Bottom of the lowest band, from local energies, in a tetragonal lattice with space group P4̄2c

A particle in the infinite continuum has H = −∇² + V, where

V = 0.3 C₁ + 0.4 C₂ − 0.8 C₃
C₁ = cos x + cos y
C₂ = cos x sin z − cos y sin z
C₃ = sin x sin y sin 2z

The coordinates are the phases bᵢ·r of the cell's reciprocal basis, so ∇² = ∂x² + ∂y² + 0.25∂z², with energies in units of ħ²b₁²/2m. Reciprocal vectors G = (h, j, l) have integer entries, and |G|² = h² + j² + 0.25l². Bound the least energy E₀, which is measured from V's mean.

Bounds are rounded outwards (lower ones down, upper ones up). Percentages come from the printed numbers.

Term by term V ≥ −(0.3×2 + 0.4×2 + 0.8×1) = −2.2, and subdividing the cell proves V ≥ v = −0.996. To improve on E₀ ≥ −0.996, write H = (∇ + ∇S)†·(∇ + ∇S) + ε, with S real and periodic. Here ε = V + ∇²S − |∇S|² is the local energy of exp(−S). The first term is nonnegative and annihilates exp(−S), so min ε ≤ E₀ ≤ max ε (Barta).

Build S from C₁, C₂ and C₃. Each symmetrized wave C below has −∇²C = tC, so its coefficient in ∇Cᵢ·∇Cⱼ is that in CᵢCⱼ times (tᵢ + tⱼ − t)/2.

wave | t | size at most
C₁ | 1 | 2
C₂ | 1.25 | 2
C₃ | 3 | 1
C₄ = cos 2z | 1 | 1
C₅ = cos x cos y | 2 | 1
C₆ = cos x cos y cos 2z | 3 | 1
C₇ = cos 2x + cos 2y | 4 | 2
C₈ = cos 4z | 4 | 1
C₉ = cos 2x sin z − cos 2y sin z | 4.25 | 2
C₁₀ = cos 2x cos 2z + cos 2y cos 2z | 5 | 2
C₁₁ = sin 2x sin y cos z − sin x sin 2y cos z | 5.25 | 2
C₁₂ = sin 2x sin y sin 2z + sin x sin 2y sin 2z | 6 | 2
C₁₃ = sin 2x sin y cos 3z − sin x sin 2y cos 3z | 7.25 | 2
C₁₄ = cos 2x cos 2y | 8 | 1
C₁₅ = cos 2x cos 4z + cos 2y cos 4z | 8 | 2
C₁₆ = cos 2x cos 2y cos 4z | 12 | 1

C₁² = 1 + 2 C₅ + (1/2) C₇, so |∇C₁|² = 1 − (1/2) C₇
C₁C₂ = (1/2) C₉, so ∇C₁·∇C₂ = −(1/2) C₉
C₁C₃ = (1/2) C₁₂, so ∇C₁·∇C₃ = −(1/2) C₁₂
C₂² = 1/2 − (1/2) C₄ − C₅ + C₆ + (1/4) C₇ − (1/4) C₁₀, so |∇C₂|² = 5/8 − (3/8) C₄ − (1/4) C₅ − (1/4) C₆ − (3/16) C₇ + (5/16) C₁₀
C₂C₃ = (1/4) C₁₁ − (1/4) C₁₃, so ∇C₂·∇C₃ = −(1/8) C₁₁ + (3/8) C₁₃
C₃² = 1/8 − (1/8) C₇ − (1/8) C₈ + (1/8) C₁₄ + (1/8) C₁₅ − (1/8) C₁₆, so |∇C₃|² = 3/8 − (1/8) C₇ − (1/8) C₈ − (1/8) C₁₄ − (1/8) C₁₅ + (3/8) C₁₆

For S = s₁C₁ + s₂C₂ + s₃C₃, ε has mean −s₁² − 0.625 s₂² − 0.375 s₃², and its terms include C₁ times 0.3 − s₁, C₂ times 0.4 − 1.25 s₂ and C₃ times −0.8 − 3 s₃.

The coefficients 0.3, 0.32 and −4/15 would make ∇²S cancel V. Tuned for a term-by-term estimate, S = 0.21 C₁ + 0.31 C₂ − 0.26 C₃ gives
ε = −0.1295125 + 0.09 C₁ + 0.0125 C₂ − 0.02 C₃ + 0.0360375 C₄ + 0.024025 C₅ + 0.024025 C₆ + 0.04851875 C₇ + 0.00845 C₈ + 0.0651 C₉ − 0.03003125 C₁₀ − 0.02015 C₁₁ − 0.0546 C₁₂ + 0.06045 C₁₃ + 0.00845 C₁₄ + 0.00845 C₁₅ − 0.02535 C₁₆.
The waves add up to at most 0.9260 in size, so E₀ ≥ −1.056, which is no better than v.

Tuned for the true minimum, S = 0.19 C₁ + 0.23 C₂ − 0.23 C₃ gives
ε = −0.089 + 0.11 C₁ + 0.1125 C₂ − 0.11 C₃ + 0.0198375 C₄ + 0.013225 C₅ + 0.013225 C₆ + 0.03458125 C₇ + 0.0066125 C₈ + 0.0437 C₉ − 0.01653125 C₁₀ − 0.013225 C₁₁ − 0.0437 C₁₂ + 0.039675 C₁₃ + 0.0066125 C₁₄ + 0.0066125 C₁₅ − 0.0198375 C₁₆.
Subdivision proves −0.286 ≤ ε ≤ 0.23 everywhere.

Since min ε is concave in S, it can be maximized numerically, and then proved by subdivision. The listed waves join S in order of their terms' sizes in the last ε above. The shortfall is measured from the upper end of −0.16446 ≤ E₀ ≤ −0.16445, which Ritz's method and a Schur complement give in 498 fully symmetric functions (the ground state is positive, so it has that symmetry).

waves in S | rounded coefficients of C₁, C₂, C₃ | E₀ ≥ | relative shortfall | time
C₁, C₂ and C₃ | 0.18, 0.22, −0.23 | −0.285 | 73% | 0.4 s
+ C₉, C₁₂ | 0.18, 0.22, −0.22 | −0.281 | 71% | 1.3 s
+ C₇, C₁₀, C₁₃ | 0.25, 0.28, −0.25 | −0.223 | 36% | 1.1 s
+ C₄, C₅, C₆, C₈, C₁₁, C₁₄, C₁₅, C₁₆ | 0.25, 0.28, −0.25 | −0.188 | 14% | 0.7 s
+ 16 more from the previous row's ε | 0.27, 0.30, −0.26 | −0.1741 | 5.9% | 1.1 s

Add one wave to C₁, C₂ and C₃ and optimize again, for six of the 13 others. C₇ with a rounded coefficient of 0.0050 gives E₀ ≥ −0.267 (removing 15% of the shortfall) and C₁₀ with −0.0053 gives −0.268 (14%). C₉, C₁₁, C₁₂ and C₁₃ each remove little or nothing.

Second-order perturbation theory gives −0.3²×1/1 − 0.4²×(1/2)/1.25 − 0.8²×(1/8)/3 ≈ −0.1807, which is provably too low, by about 9.9% of |E₀|.